A ground-state bootstrap for a spin-½ chain with XIX, XZX and ZZ terms

Each site n ∈ ℤ has a spin ½, with Pauli matrices Xₙ, Yₙ, Zₙ, and

H = Σₙ [−XₙXₙ₊₂ − 0.25 XₙZₙ₊₁Xₙ₊₂ − ZₙZₙ₊₁].

Without a trial state, bound ⟨XₙXₙ₊₂⟩ and the energy per site, e, in every translation-invariant ground state.

Bounds are rounded outwards (lower ones down, upper ones up). Widths and percentages come from the printed bounds.

A ground state is stationary and no local operator A can lower its energy, so ⟨[H, A]⟩ = 0 and ⟨A†[H, A]⟩ ≥ 0. Here

[H, Xₙ] = 2i(−Zₙ₋₁Yₙ − YₙZₙ₊₁ − 0.25Xₙ₋₁YₙXₙ₊₁),
[H, Yₙ] = 2i(Zₙ₋₁Xₙ + XₙZₙ₊₁ − Xₙ₋₂Zₙ − ZₙXₙ₊₂ − 0.25Xₙ₋₂Zₙ₋₁Zₙ + 0.25Xₙ₋₁XₙXₙ₊₁ − 0.25ZₙZₙ₊₁Xₙ₊₂),
[H, Zₙ] = 2i(Xₙ₋₂Yₙ + YₙXₙ₊₂ + 0.25Xₙ₋₂Zₙ₋₁Yₙ + 0.25YₙZₙ₊₁Xₙ₊₂).

A semidefinite program over locally translation-invariant density matrices on four spins gives only ⟨XₙXₙ₊₂⟩ ≥ −1. Each line adds one equation, or the real part of one inequality, rescaled and with its strings translated to the origin. It was picked for its gain and brevity, from up to 12 violated ones tried at that step. Its value at the previous optimum and the program's new bound follow. Any last steps that gained almost nothing are left out.
- A = X₁ + 2iY₁Z₂: ⟨40Z₁Z₂ + 64X₁X₃ − 16Z₁Z₃ + 13X₁Z₂X₃⟩ ≥ 16 (was −62.47), and now ⟨XₙXₙ₊₂⟩ ≥ −0.169.
- A = X₁X₂ − 2iX₁Y₂ − 2iY₁X₂: ⟨16Z₁ + 36Z₁Z₂ + 36X₁X₃ + 32Z₁Z₃ + 9X₁Z₂X₃ + 16Z₁Z₂Z₃⟩ ≥ 0 (was −30.60), and now ⟨XₙXₙ₊₂⟩ ≥ −0.163.
- A = 2Z₁ − Z₁Z₂: ⟨11X₁X₃ − X₁Z₂X₃ − 4X₁X₃Z₄ − X₁Z₂X₃Z₄⟩ ≥ 0 (was −0.90), and now ⟨XₙXₙ₊₂⟩ ≥ −0.159.
- A = X₁ + iY₁Z₂: ⟨4Z₁Z₂ + 4X₁X₃ − 2Z₁Z₃ + X₁Z₂X₃⟩ ≥ 2 (was 1.87), and now ⟨XₙXₙ₊₂⟩ ≥ −0.152.

Starting afresh from e ≤ 1.437:
- A = X₁ + iY₁Z₂: ⟨4Z₁Z₂ + 4X₁X₃ − 2Z₁Z₃ + X₁Z₂X₃⟩ ≥ 2 (was −7.74), and now e ≤ 0.001.
- A = X₁X₂ − Y₁Y₂: ⟨4Z₁Z₂ + 4X₁X₃ + 4Z₁Z₃ + X₁Z₂X₃⟩ ≥ 0 (was −4.00), and now e ≤ −0.333.
The short conditions tried left ⟨XₙXₙ₊₂⟩ ≤ 1 almost or wholly unchanged.

The state may be averaged over complex conjugation and over the Pauli strings that commute with H, which settles many equations. With the remaining ones that fit the window (for single strings A within it), and the inequalities of all A on k adjacent spins, the bounds are as follows. Widths are those of e, relative to the estimate |e| ≈ 1.21237 from the trial state below.

spins | k | equations | ⟨XₙXₙ₊₂⟩ | e | width / |e| | time
3 | 1 | 0 | −0.239 to 1.000 | −1.437 to 0.097 | 127% | 0.06 s
4 | 2 | 0 | −0.134 to 0.993 | −1.437 to −0.333 | 91% | 0.08 s
5 | 3 | 6 | 0.079 to 0.877 | −1.282 to −0.599 | 56% | 0.3 s
6 | 4 | 24 | 0.156 to 0.808 | −1.282 to −0.729 | 46% | 6 s

A matrix-product state of bond dimension 32 has ⟨XₙXₙ₊₂⟩ = 0.4086 and proves e ≤ −1.21237. On six spins:

conditions | ⟨XₙXₙ₊₂⟩
equations only | −0.937 to 0.920
equations, k = 1 | −0.155 to 0.920
equations, k = 2 | −0.075 to 0.920
equations, k = 3 | 0.092 to 0.861
equations, k = 4 | 0.156 to 0.808
e ≤ −1.21237 only | 0.258 to 0.869
equations, k = 4, e ≤ −1.21237 | 0.352 to 0.745

On six spins positivity alone gives e ≥ −1.282, and commutators add nothing to these digits. Without a trial state, the best bounds are 0.156 ≤ ⟨XₙXₙ₊₂⟩ ≤ 0.808 and −1.282 ≤ e ≤ −0.729. They come from the first table's row for six spins. The programs' certificates are not printed.